Moment hierarchy for the spin-1/2 Heisenberg model on the pendant-spin hyperoctagon lattice, J = (1, 1)

Spins 1/2 sit on the infinite hyperoctagon lattice with one extra site hanging from every site. Its 3D cell has eight sites (A1 to A4, B1 to B4), and A3(0,1,0) is A3 shifted by (0,1,0) cells. Each cell's ten bonds form two symmetry classes:
class 1, J₁ = 1: A1–A2, A1–A3(0,1,0), A1–A4(−1,0,−1), A2–A3, A2–A4(−1,0,0), A3–A4 (making a connected net)
class 2, J₂ = 1: A1–B1, A2–B3, A3–B2, A4–B4 (to the pendant sites, making dimers)
H = Σ J Sᵢ·Sⱼ counts each bond once, with ħ = 1. Bound the ground-state energy per site, e.

Bounds and proved ranges are rounded outwards (lower ends down, upper ends up), and a tiny safety margin can shift even round values. Gaps and percentages come from the printed numbers.

Let c₁, c₂ be the means of ⟨S·S⟩ over each class. Then e = 0.75 c₁ + 0.5 c₂. Squares give a first bound. Their four-spin terms cancel by S×S = iS, and an unbonded pair is given its extreme S·S.
Let S be A1's spin, and L₁ the sum over A2, A3(0,1,0), A4(−1,0,−1) and L₂ the spin of B1. For U = −1.87 S − 0.21 L₁ − 0.5 L₂ + iS×(0.41 L₁ + L₂) and V = 0.93 + S·(0.41 L₁ + L₂),
  0 ≤ U†·U + V² = 3.487575 + 2.7411 S·L₁ + 5.47 S·L₂ + 0.170175 L₁² + 0.825 L₁·L₂ + L₂².
On average S·L₁ = 3c₁, S·L₂ = c₂, L₁² ≤ 3.75, L₁·L₂ ≤ 0.75 and L₂² = 0.75, so 8.2233 c₁ + 5.47 c₂ ≥ −879117/160000.
Multiplying by 0.0912 gives e ≥ −0.5011 + R, with the remainder R = 0.00004 c₁ + 0.00114 c₂ (rounded away from zero). Since c₁ ≥ −3/4 and c₂ ≥ −3/4, R ≥ −0.00089. So e ≥ −0.5020.

Any state bounds e from above. These repeat a unit along the given cell vectors, perhaps with commuting or disjoint gates on top, so that interval arithmetic can evaluate them on the infinite lattice.
optimized unit | repeated by | e ≤
16 unentangled spins | (1,1,0) (1,0,1) (0,1,1) | −0.3125 + 10⁻⁶
16 spins with 20 commuting gates exp(−iθSᶻSᶻ), one a bond, in local axes | (1,1,0) (1,0,1) (0,1,1) | −0.4329
one 16-site cluster | (1,1,0) (1,0,1) (0,1,1) | −0.4291
one 16-site cluster joined by two 4-site gates | (1,1,0) (1,0,1) (0,1,1) | −0.4457

The matrix ⟨P†Q⟩ over any list of operators is positive semidefinite in every state. A ground state averaged over symmetries keeps its energy, so entries can be equated under translations and 24 point operations, and many vanish or coincide by spin symmetries and time reversal. Optimizing over the remaining entries, or moments, is a semidefinite program, whose dual certificate is verified in interval arithmetic. Lists are centred on A1 and B1, with 1 included, and reach is the sum of an operator's sites' distances from the centre, in bonds. For example, with A1, A2, B1 as sites 0 to 2, the matrix's real part, summed over components, includes
P \ Q | S₀ | S₁ | S₂ | iS₀×S₁ | iS₀×S₂
S₀ | 3/4 | c₁ | c₂ | −c₁ | −c₂
S₁ | c₁ | 3/4 | ⟨S₁·S₂⟩ | c₁ | 0
S₂ | c₂ | ⟨S₁·S₂⟩ | 3/4 | 0 | c₂
iS₀×S₁ | −c₁ | c₁ | 0 | 3/8 − (1/2)c₁ | (1/2)⟨S₁·S₂⟩
iS₀×S₂ | −c₂ | 0 | c₂ | (1/2)⟨S₁·S₂⟩ | 3/8 − (1/2)c₂

rung | operators added (how many at each centre) | moments | e ≥ | relative gap to −0.4457 | uncertified c₁, c₂ | seconds
1 | Sᵢ to reach 1 (5+2) | 4 | −0.9376 | 110% | −0.75, −0.75 | <0.1
2 | Sᵢ to reach 5 (127+68) | 173 | −0.9376 | 110% | −0.75, −0.75 | 0.2
3 | Sᵢ·Sⱼ on bonds to reach 7 (67+31) | 281 | −0.6365 | 43% | −0.46, −0.58 | 0.3
4 | Sᵢ×Sⱼ on bonds to reach 7 (67+31) | 497 | −0.4695 | 5.3% | −0.28, −0.52 | 0.9
5 | rank-2 SᵢSⱼ on bonds to reach 7 (67+31) | 497 | −0.4695 | 5.3% | −0.28, −0.52 | 1
6 | products of spins two steps apart to reach 2 (45+9) | 799 | −0.4655 | 4.4% | −0.26, −0.54 | 2
7 | three-spin products to reach 3 (60+12) | 1261 | −0.4625 | 3.8% | −0.25, −0.55 | 3
8 | Sᵢ to reach 6 (210+127); Sᵢ·Sⱼ on bonds to reach 9 (139+67); Sᵢ×Sⱼ on bonds to reach 9 (139+67); rank-2 SᵢSⱼ on bonds to reach 9 (139+67); products of spins two steps apart to reach 4 (126+45); three-spin products to reach 6 (168+60) | 4254 | −0.4609 | 3.4% | −0.25, −0.55 | 55
Rank 2 is the symmetric traceless part of the tensor product, and pairs two steps apart get all three products. Three-spin products live on connected triples, as Sᵢ(Sⱼ·Sₖ) and Sᵢ·(Sⱼ×Sₖ). The levels of a two-arm star require c₁ + c₂ ≥ −1, but rungs 1, 2 and 3 have −1.50, −1.50 and −1.04. Rung 4 has −0.80.

Starting from rung 7's −0.4625, each group of operators is either dropped or extended by one shell, and the extensions' gains were used to choose rung 8:
operators | e ≥ if dropped | next reach (how many) | moments | e ≥ if extended
Sᵢ | −0.4675 | 6 (210+127) | 1691 | −0.4622
Sᵢ·Sⱼ on bonds | −0.4625 | 9 (139+67) | 1458 | −0.4625
Sᵢ×Sⱼ on bonds | −0.4697 | 9 (139+67) | 1653 | −0.4621
rank-2 SᵢSⱼ on bonds | −0.4625 | 9 (139+67) | 1850 | −0.4625
products of spins two steps apart | −0.4634 | 4 (126+45) | 1739 | −0.4618
three-spin products | −0.4655 | 5 (96+24) | 1626 | −0.4622
Dropping Sᵢ×Sⱼ on bonds costs most, 0.0072 or 43% of that rung's gap. Of the extensions that were run, that of products of spins two steps apart gains most, 0.0007 or 4.2% of that rung's gap. Adding Sᵢ·Sⱼ on bonds gained 0.3011 at first, but none of that is lost by dropping them now.

Rung 8 raises the −0.5020 worked out above to −0.4609, with a separate certificate that isn't printed. So −0.4609 ≤ e ≤ −0.4457, which is 0.1332 to 0.1484 below the unentangled state's −0.3125. Quantum Monte Carlo on 1728 sites at temperature 1/40 gives an uncertified −0.4541 ± 0.0001, 45% of the way from the lower bound to the upper. Minimizing and maximizing a mean under rung 7 and e ≤ −0.4457 bounds it too.
symmetry-averaged mean | rung 8, uncertified | best trial state | proved range
c₁ | −0.248 | −0.241 | −0.334 to −0.140
c₂ | −0.549 | −0.530 | −0.682 to −0.391
S·S on A1–B3 (2 steps) | 0.186 | not run | 0.115 to 0.232
S·S on A1–A3 (2 steps) | 0.115 | not run | 0.005 to 0.202
S·S on A1–B2 (3 steps) | −0.130 | not run | −0.242 to 0.006
S·S on A1–A4 (3 steps) | −0.091 | not run | −0.221 to 0.065
S·S on A1–B4 (4 steps) | 0.105 | not run | not run

At other values of J₂, rung 7 and a state with commuting gates, its repeating unit and angles chosen afresh for each row, give these bounds, beside the rung's uncertified means:
J₂ | e ≥ | e ≤ | relative gap | c₁ | c₂ | S·S on A1–B3
0.25 | −0.3084 | −0.2894 | 6.6% | −0.37 | −0.27 | 0.21
0.5 | −0.3483 | −0.3283 | 6.1% | −0.34 | −0.37 | 0.22
0.75 | −0.3998 | −0.3761 | 6.3% | −0.30 | −0.46 | 0.21
1.25 | −0.5356 | −0.4988 | 7.4% | −0.20 | −0.62 | 0.16
1.5 | −0.6165 | −0.5738 | 7.4% | −0.15 | −0.67 | 0.13
2 | −0.7891 | −0.7499 | 5.2% | −0.11 | −0.71 | 0.10